Bounds on the magnetization curve of the spin-1/2 Heisenberg antiferromagnet on the simplex-decorated CdSO₄ net, J = (1, 1, 1, 1, 1)

Spins 1/2 sit on the infinite CdSO₄ net with every site replaced by a fully connected group of sites, one for each of its bonds. Its 3D cell has eight sites (A1 to A4, B1 to B4), and A2(1,0,0) is A2 shifted by (1,0,0) cells. Each cell's 16 bonds form five symmetry classes:
class 1, J₁ = 1: A1–B1, A1–B2, A2–B1, A2–B2, A3–B3, A3–B4, A4–B3, A4–B4 (making squares)
class 2, J₂ = 1: A1–A2, A3–A4 (making dimers)
class 3, J₃ = 1: B1–B2, B3–B4 (making dimers)
class 4, J₄ = 1: A1–A2(1,0,0), A3–A4(0,−1,0) (making dimers)
class 5, J₅ = 1: B1–B3, B2–B4(0,0,1) (making dimers)
H = Σ J Sᵢ·Sⱼ − h Σ Sᶻᵢ counts each bond once, with ħ = 1. Bound the ground-state energy per site e at every h ≥ 0, and the field h* at which all spins become polarized.

Decimal bounds and ranges are rounded outwards (lower ends down, upper ends up). Gaps come from the rounded bounds.

Let c₁, c₂, c₃, c₄, c₅ be the mean of ⟨S·S⟩ over each class, and m that of ⟨Sᶻ⟩, which by site letter is m = (1/2)m(A) + (1/2)m(B). Then e = c₁ + (1/4)c₂ + (1/4)c₃ + (1/4)c₄ + (1/4)c₅ − hm. A piece with total spin T has Tᶻ ≤ T, so any rising line under its levels, plotted against T, is an operator inequality in Tᶻ. Averaged over the piece's symmetry copies, it holds for these means in any state. S₁, S₂, … are a piece's spins as listed, and a sum of spins shares its letter with its quantum number.

The bond A1–B1 has levels −3/4, 1/4 at T = 0, 1, so c₁ ≥ max[−3/4, m(A) + m(B) − 3/4].
The bond A1–A2 likewise gives c₂ ≥ max[−3/4, 2m(A) − 3/4].
The bond B1–B2 likewise gives c₃ ≥ max[−3/4, 2m(B) − 3/4].
The bond A1–A2(1,0,0) likewise gives c₄ ≥ max[−3/4, 2m(A) − 3/4].
The bond B1–B3 likewise gives c₅ ≥ max[−3/4, 2m(B) − 3/4].
(a) On the tetrahedron {A1, A2, B1, B2}, T = S₁+S₂+S₃+S₄ gives S₁·S₂ + S₁·S₃ + S₁·S₄ + S₂·S₃ + S₂·S₄ + S₃·S₄ = (1/2)T(T+1) − 3/2. Its lowest level for each T is −3/2, −1/2, 3/2 at T = 0, 1, 2, and Tᶻ averages to 2m(A) + 2m(B). So
  4c₁ + c₂ + c₃ ≥ max[−3/2, 2m(A) + 2m(B) − 3/2, 4m(A) + 4m(B) − 5/2].

Minimizing e under these, with c₁ ≤ 1/4, c₂ ≤ 1/4, c₃ ≤ 1/4, c₄ ≤ 1/4, c₅ ≤ 1/4, |m(A)| ≤ 1/2 and |m(B)| ≤ 1/2, gives a broken line:
h | optimal c₁, c₂, c₃, c₄, c₅ | optimal m(A), m(B) | e ≥
0 to 2 | 0, −3/4, −3/4, −3/4, −3/4 | 0, 0 | −3/4
2 to 3 | 0, 1/4, −3/4, 1/4, −3/4 | 1/2, 0 | −1/4 − (1/4)h
above 3 | 1/4, 1/4, 1/4, 1/4, 1/4 | 1/2, 1/2 | 1/2 − (1/2)h
As e is concave in h, and its slope is at least −1/2, only the corners need proof, each by a positive combination of the inequalities:
  h = 0: e = (1/4)c₄ + (1/4)c₅ + (1/4)(4c₁ + c₂ + c₃) ≥ −3/16 − 3/16 − 3/8 = −3/4
  h = 2: e = (1/4)(c₄ − 2m(A)) + (1/4)(c₅ − 2m(B)) + (1/4)(4c₁ + c₂ + c₃ − 2m(A) − 2m(B)) ≥ −3/16 − 3/16 − 3/8 = −3/4
  h = 3: e = (1/4)(c₄ − 2m(A)) + (1/4)(c₅ − 2m(B)) + (1/4)(4c₁ + c₂ + c₃ − 4m(A) − 4m(B)) ≥ −3/16 − 3/16 − 5/8 = −1

Trial states give upper bounds. In the cone state the spins have azimuth 0° at A1, 180° at A2, 0° at A3, 180° at A4, 0° at B1, 180° at B2, 180° at B3, 0° at B4 in every cell, and one polar angle θ. So e ≤ −(1/4) sin²θ + (1/2) cos²θ − (1/2)h cos θ, which is least at cos θ = (1/3)h, up to 1.
State 1 has A1, A3, B1 and B4 down and the rest up: c₁ = 0, c₂ = −1/4, c₃ = −1/4, c₄ = −1/4, c₅ = −1/4 and m = 0, so e ≤ −1/4.
State 2 has each class-2 bond at its lowest level with T = Tᶻ = 0, and the other spins up: c₁ = 0, c₂ = −3/4, c₃ = 1/4, c₄ = 0, c₅ = 1/4 and m = 1/4, so e ≤ −1/16 − (1/4)h.
State 3 has all spins up: c₁ = 1/4, c₂ = 1/4, c₃ = 1/4, c₄ = 1/4, c₅ = 1/4 and m = 1/2, so e ≤ 1/2 − (1/2)h.

The pieces are added one at a time below. Gaps are relative to 0.250, the size of the trial energy at h = 0. The last column is what the inequalities allow once e is at most the trial energy, before that is rounded.
h | e ≥ from bonds | with (a) | e ≤ | gap | m over its saturated value
0 | −1.500 | −0.750 | −0.250 (state 1) | 200% | ≤ 0.50
0.5 | −1.500 | −0.750 | −0.270 (cone) | 192% | ≤ 0.59
1 | −1.500 | −0.750 | −0.333 (cone) | 167% | ≤ 0.67
1.5 | −1.500 | −0.750 | −0.437 (state 2) | 125% | ≤ 0.75
2 | −1.500 | −0.750 | −0.583 (cone) | 67% | ≤ 0.84
2.5 | −1.500 | −0.875 | −0.770 (cone) | 42% | 0.08 to 0.92

Above h = 3 the lower bound equals the polarized state's energy, so h* ≤ 3. The cone is lower than that state up to h = 3. So h* = 3 exactly.